Thermal magnetization of the spin-½ XY antiferromagnet in a field on the sodalite net at T = 10

The infinite sodalite net has sites A to F in each cell (x,y,z). The bonds are A–B, A–C, A–D(1,0,0), A–E(0,0,−1), B–C(0,1,0), B–D, B–F(0,0,−1), C–E, C–F(1,0,0), D–E(0,1,0), D–F, E–F and their translates, where a bare letter means cell 0. Each site has Pauli matrices X, Y, Z, and H is the sum of XᵢXⱼ + YᵢYⱼ over bonds and −2 Zᵢ over sites. Bound ⟨Z₁⟩, where spin 1 is on A, in any equilibrium state at temperature T = 10 that has all of H's symmetries.

Bounds are rounded outwards (lower ones down, upper ones up), unless marked "about". Gaps come from the printed numbers.

In equilibrium no local operator a can lower the free energy, which gives the energy–entropy balance ⟨a†[H,a]⟩/T ≥ ⟨a†a⟩ ln(⟨a†a⟩/⟨aa†⟩). The right side is convex, and so at least its tangent (1 + t)⟨a†a⟩ − c⟨aa†⟩ whenever c ≥ eᵗ.

Number the nearby sites 2 = B, 3 = C, 4 = D(1,0,0), 5 = E(0,0,−1), 6 = C(0,1,0), 7 = D, 8 = F(0,0,−1). Then [H, X₁] = −2iZ₁Y₂ − 2iZ₁Y₃ − 2iZ₁Y₄ − 2iZ₁Y₅ − 4iY₁ and [H, Z₁] = −2iY₁X₂ + 2iX₁Y₂ − 2iY₁X₃ + 2iX₁Y₃ − 2iY₁X₄ + 2iX₁Y₄ − 2iY₁X₅ + 2iX₁Y₅, and so on. Symmetry, with complex conjugation, reduces the averages needed below to m₁ = ⟨Z₁⟩, m₂ = ⟨X₁X₂⟩, m₃ = ⟨Z₁Z₂⟩, m₄ = ⟨Z₁X₂X₃⟩, m₅ = ⟨Z₁X₂X₅⟩, m₆ = ⟨X₂X₃⟩, m₇ = ⟨X₂X₅⟩, m₈ = ⟨X₁X₂Z₃⟩ and m₉ = ⟨X₁X₂Z₅⟩. Each inequality is scaled to whole numbers.

For a lower bound:
a = Z₂ − X₁X₂ − Y₁Y₂ + Z₁Z₂ has ⟨a†a⟩ = 4 + 2m₁ + 4m₂ − 2m₃, ⟨aa†⟩ = 4 + 2m₁ + 4m₂ − 2m₃ and ⟨a†[H,a]⟩ = −64m₂ − 16m₄ − 8m₅ − 32m₆ − 16m₇ − 16m₈ − 8m₉, and with t = 0, c = 1 gives −8m₂ − 2m₄ − m₅ − 4m₆ − 2m₇ − 2m₈ − m₉ ≥ 0.
a = X₂ + iY₂ − X₁Z₂ + iZ₁Y₂ has ⟨a†a⟩ = 4 − 2m₂ − 2m₃, ⟨aa†⟩ = 4 + 4m₁ + 2m₂ + 2m₃ and ⟨a†[H,a]⟩ = −4 + 8m₁ − 44m₂ + 8m₃ − 8m₄ − 4m₅ + 8m₆ + 4m₇ − 8m₈ − 4m₉, and with t = 1/8, c = 17/15 gives −22 + 320m₁ + 7m₂ + 319m₃ − 48m₄ − 24m₅ + 48m₆ + 24m₇ − 48m₈ − 24m₉ ≥ 0.
a = X₂ + iY₂ + X₁ + iY₁ has ⟨a†a⟩ = 4 − 4m₁ + 4m₂, ⟨aa†⟩ = 4 + 4m₁ + 4m₂ and ⟨a†[H,a]⟩ = −16 + 8m₁ − 48m₂ + 8m₃ − 16m₄ − 8m₅, and with t = −1/8, c = 23/26 gives −203 + 1019m₁ − 619m₂ + 104m₃ − 208m₄ − 104m₅ ≥ 0.
a = X₂ + iY₂ − X₁ − iY₁ has ⟨a†a⟩ = 4 − 4m₁ − 4m₂, ⟨aa†⟩ = 4 + 4m₁ − 4m₂ and ⟨a†[H,a]⟩ = −16 + 24m₁ − 16m₂ − 8m₃ + 16m₄ + 8m₅, and with t = −1/8, c = 23/26 gives −203 + 1227m₁ − 213m₂ − 104m₃ + 208m₄ + 104m₅ ≥ 0.
a = X₂ + iY₂ − X₁Z₂ − iY₁Z₂ has ⟨a†a⟩ = 4 − 4m₁ − 4m₂, ⟨aa†⟩ = 4 + 4m₁ + 4m₂ and ⟨a†[H,a]⟩ = −8 + 8m₁ − 40m₂ + 16m₆ + 8m₇ + 16m₈ + 8m₉, and with t = 1/4, c = 9/7 gives −23 + 383m₁ + 215m₂ + 56m₆ + 28m₇ + 56m₈ + 28m₉ ≥ 0.
Added with weights 193, 1, 1, 3, 13, these make −1133 + 9999m₁ + 111m₃ − 18m₄ − 9m₅ + 4m₆ + 2m₇ + 294m₈ + 147m₉ ≥ 0. As no m exceeds 1 in size, m₁ ≥ 548/9999, about 0.055.

For an upper bound:
a = Z₂ + Z₁ − Z₁Z₂ has ⟨a†a⟩ = 3 − 4m₁ + 2m₃, ⟨aa†⟩ = 3 − 4m₁ + 2m₃ and ⟨a†[H,a]⟩ = −48m₂ + 32m₈ + 16m₉, and with t = 0, c = 1 gives −3m₂ + 2m₈ + m₉ ≥ 0.
a = X₁X₂ + Y₁Y₂ − Z₁Z₂ has ⟨a†a⟩ = 3 + 4m₂ − 2m₃, ⟨aa†⟩ = 3 + 4m₂ − 2m₃ and ⟨a†[H,a]⟩ = −48m₂ − 32m₆ − 16m₇, and with t = 0, c = 1 gives −3m₂ − 2m₆ − m₇ ≥ 0.
a = X₂ − iY₂ + X₁ − iY₁ has ⟨a†a⟩ = 4 + 4m₁ + 4m₂, ⟨aa†⟩ = 4 − 4m₁ + 4m₂ and ⟨a†[H,a]⟩ = 16 + 24m₁ − 16m₂ + 8m₃ + 16m₄ + 8m₅, and with t = 1/2, c = 5/3 gives 17 − 77m₁ − 7m₂ + 6m₃ + 12m₄ + 6m₅ ≥ 0.
a = X₂ − iY₂ − X₁ + iY₁ has ⟨a†a⟩ = 4 + 4m₁ − 4m₂, ⟨aa†⟩ = 4 − 4m₁ − 4m₂ and ⟨a†[H,a]⟩ = 16 + 8m₁ − 48m₂ − 8m₃ − 16m₄ − 8m₅, and with t = 1/2, c = 5/3 gives 17 − 89m₁ − 41m₂ − 6m₃ − 12m₄ − 6m₅ ≥ 0.
a = X₂ − iY₂ + X₁Z₂ − iY₁Z₂ has ⟨a†a⟩ = 4 + 4m₁ − 4m₂, ⟨aa†⟩ = 4 − 4m₁ + 4m₂ and ⟨a†[H,a]⟩ = 24 + 24m₁ − 72m₂ + 16m₆ + 8m₇ − 16m₈ − 8m₉, and with t = 1, c = 11/4 gives 27 − 83m₁ + 59m₂ + 8m₆ + 4m₇ − 8m₈ − 4m₉ ≥ 0.
Added with weights 15, 15, 3, 3, 4, these make 210 − 830m₁ + 2m₂ + 2m₆ + m₇ − 2m₈ − m₉ ≥ 0. As no m exceeds 1 in size, m₁ ≤ 109/415, about 0.263.

Imposing this for every a on k connected sites, at 12 equally spaced t up to ±0.6875, with stationarity and positive density matrices on k + 1 sites, is a semidefinite program. Gaps are relative to the last interval's midpoint, 0.189.
k | shapes of k sites | unknown averages | m₁ ≥ | m₁ ≤ | gap | time
1 | 1 | 3 | −0.117 | 0.369 | 257% | 0.1 s
2 | 1 | 13 | 0.136 | 0.233 | 51% | 0.2 s
3 | 2 | 81 | 0.153 | 0.225 | 38% | 3 s

At k = 3, the range is [−1.000, 1.000] without the balance inequalities, [0.153, 0.408] with only the negative t, [0.133, 0.225] with only the positive t, and [0.153, 0.227] with four t up to ±0.5625. Leaving out stationarity changes neither end by as much as 0.001. At other temperatures, with the t spaced to suit, it is [0.047, 0.052] at T = 40, [0.090, 0.107] at T = 20, [0.186, 0.443] at T = 5 and [0.108, 0.686] at T = 5/2.